Finite-size gap criteria for a qutrit chain with a matrix-product ground state

On an infinite chain with the states |0⟩, |1⟩, |2⟩, Ω has amplitudes ⋯A(s₁)A(s₂)⋯, where
A(0) = [[2,1], [0,2]]
A(1) = [[2,−1], [−1,−1]]
A(2) = [[1,−2], [1,0]]
In H = Σhᵢ, each h projects 2 adjacent sites on the kernel of their density matrix in Ω. Bound the bulk gap Δ.

All bounds are rounded outwards (lower ones down, upper ones up). The percentage width comes from the printed bounds, as does the percentage after “at least”, which is rounded down.

The entries of A(s₁)A(s₂) give the 2-site states that occur in Ω:
(1,1): 4|00⟩ + 3|01⟩ + 3|02⟩ + 4|10⟩ + 5|11⟩ + |12⟩ + 2|20⟩ + 4|21⟩ − |22⟩
(1,2): 4|00⟩ − 3|01⟩ − 4|02⟩ − |11⟩ − 4|12⟩ − 3|20⟩ + |21⟩ − 2|22⟩
(2,1): −2|01⟩ + 2|02⟩ − 2|10⟩ − |11⟩ − 2|12⟩ + 2|20⟩ + 2|21⟩ + |22⟩
(2,2): 4|00⟩ − 2|01⟩ − 3|10⟩ + 2|11⟩ + 2|12⟩ + |20⟩ − |21⟩ − 2|22⟩
They span 4 of 9 dimensions. Products of length 2 span all 2×2 matrices and 3 sites have exactly 4 zero-energy states. So on any longer stretch those differ only by their end indices, and Ω is the infinite chain's only one. The range of h is the orthogonal complement, spanned by these vectors:
2|01⟩ − 2|02⟩ − |10⟩ − |11⟩ + 2|20⟩ + |21⟩ − |22⟩
|01⟩ + |02⟩ − 2|10⟩ + |11⟩ − 3|20⟩ + |21⟩ + |22⟩
|00⟩ − |01⟩ − 2|02⟩ + |10⟩ − 2|11⟩ + 3|12⟩ + |20⟩ + 2|21⟩ + 2|22⟩
3|00⟩ + |01⟩ + 2|02⟩ + |10⟩ − 2|11⟩ − |12⟩ − 3|21⟩ + 2|22⟩
|00⟩ + |01⟩ + 3|02⟩ + |10⟩ − 4|11⟩ − |21⟩ − 4|22⟩

H² is H plus anticommutators, and only those of overlapping terms can be negative. Projectors obey {h₁,h₂} ≥ −c(h₁ + h₂), where c² is the largest eigenvalue x < 1 of h₁h₂. Its distinct blocks with such an x above 0:
On the 27 states connected to |000⟩ h₁ and h₂ have ranks 15 and 15; x = 0.3146
So c ≤ 0.561: H² ≥ (1 − 2c)H has coefficient −0.122 and fails.

Finite-size criteria. Let εₘ be the least nonzero level of m consecutive terms. Here ε₅ ≥ 0.2426, so for weights wⱼ the translates of (Σwⱼhⱼ)² sum to at least ε₅(Σwⱼ)²H/5, by Cauchy–Schwarz. That sum counts the products of terms n apart with weight qₙ = Σwⱼwⱼ₊ₙ. Compared with q₁H², it lacks only products of commuting terms, which are ≥ 0, and h² = h bounds its excess.
Knabe's flat weights: w = (1, 1, 1, 1, 1), q = (5, 4, 3, 2, 1), so 4H² + H ≥ (5²/5)·0.2426H, and Δ ≥ 0.0532.
Gosset and Mozgunov's j(m + 1 − j): w = (5, 8, 9, 8, 5), q = (259, 224, 154, 80, 25), so 224H² + 35H ≥ (35²/5)·0.2426H, and Δ ≥ 0.109.

The transfer map E(X) = ΣA(s)XA(s)ᵀ is [[9,−2,−2,6], [−1,2,−1,3], [−1,−1,2,3], [2,1,1,5]] on X₁₁,X₁₂,X₂₁,X₂₂. From (x − 3)(x − 11)(x² − 4x − 7) = 0 its top eigenvalue is λ = 11, with left eigenvector L = [[9,−1], [−1,8]] and right R = diag(3, 1). The next in modulus is 5.32, so the correlation length is 1.38.

One site has density matrix [[145,92,34], [92,159,43], [34,43,81]]/385. A single mode Σₓe^(ikx)(Oₓ − ⟨O⟩)Ω is orthogonal to Ω, so Δ is at most its energy f/S, where f and S are the Fourier sums over all x of ⟨O₀†HOₓ⟩ and of the connected Cₓ = ⟨O₀†Oₓ⟩. Cₓ and S come from unrounded values:
O | ⟨O⟩ | C₀, C₁, C₂ | f | k | S | Δ ≤
|0⟩⟨0| | 29/77 | 0.235, 0.0168, 37/29645 | 0.371 − 0.0000708 cos k | 0 | 0.276 | 1.35
|0⟩⟨1| | 92/385 | 0.356, 0.0612, 0.0326 | 0.4912 + 0.02975 cos k | 0 | 0.6066 | 0.859
|0⟩⟨2| | 34/385 | 0.203, 0.0725, 0.0198 | 0.2167 + 0.06695 cos k | 0 | 0.4035 | 0.703
|1⟩⟨0| | 92/385 | 0.320, 0.0612, 0.0326 | 0.354 + 0.000180 cos k | 0 | 0.570 | 0.622
|1⟩⟨1| | 159/385 | 0.242, 0.0122, 0.00924 | 0.359 − 0.0275 cos k | 0 | 0.301 | 1.11
|1⟩⟨2| | 43/385 | 0.198, −0.0191, 0.0198 | 0.2303 − 0.07806 cos k | 0 | 0.2168 | 0.703
|2⟩⟨0| | 34/385 | 0.369, 0.0725, 0.0198 | 0.4065 + 0.04299 cos k | 0 | 0.5697 | 0.789
|2⟩⟨1| | 43/385 | 0.401, −0.0191, 0.0198 | 0.4225 − 0.08969 cos k | 0 | 0.4194 | 0.794
|2⟩⟨2| | 81/385 | 0.166, −0.0166, 0.00157 | 0.2164 − 0.06121 cos k | 0 | 0.1349 | 1.16
Optimizing a plane wave of one tensor B that replaces the A's on 1, 2, 3, 4, 5 sites (8, 24, 72, 216, 648 parameters, 2 s) gives Δ ≤ 0.199, 0.194, 0.194, 0.1932, 0.1931 at k = 0.

The lower bounds from each length follow. A semidefinite program also finds a γ for which H² − γH splits into positive m-term pieces and positive distant products, so Δ ≥ γ.
m | largest matrix | εₘ ≥ | Knabe | Gosset–Mozgunov | unknowns in the program | γ | seconds
2 | 27 | 0.4391 | none | none | 15 | 0.0119 | 0.02
3 | 81 | 0.3348 | 0.0022 | 0.0483 | 276 | 0.164 | 0.1
4 | 243 | 0.2736 | 0.0314 | 0.0876 | 3003 | 0.1831 | 9
5 | 729 | 0.2426 | 0.0532 | 0.109 | – | not run | 0.6

So 0.1831 ≤ Δ ≤ 0.1931, a width of 5.2% of the upper bound. The level ε₅ exceeds Δ by at least 25%.

Multiplying A(0) by t and rebuilding h gives these brackets, from γ on 3 terms and B on 4 sites:
t | correlation length | Δ
1/3 | 1.99 | 0.00859 to 0.0273
1/2 | 1.47 | 0.0751 to 0.0902
1 | 1.38 | 0.164 to 0.194
2 | 2.00 | 0.0265 to 0.0652
3 | 3.01 | 0 to 0.0228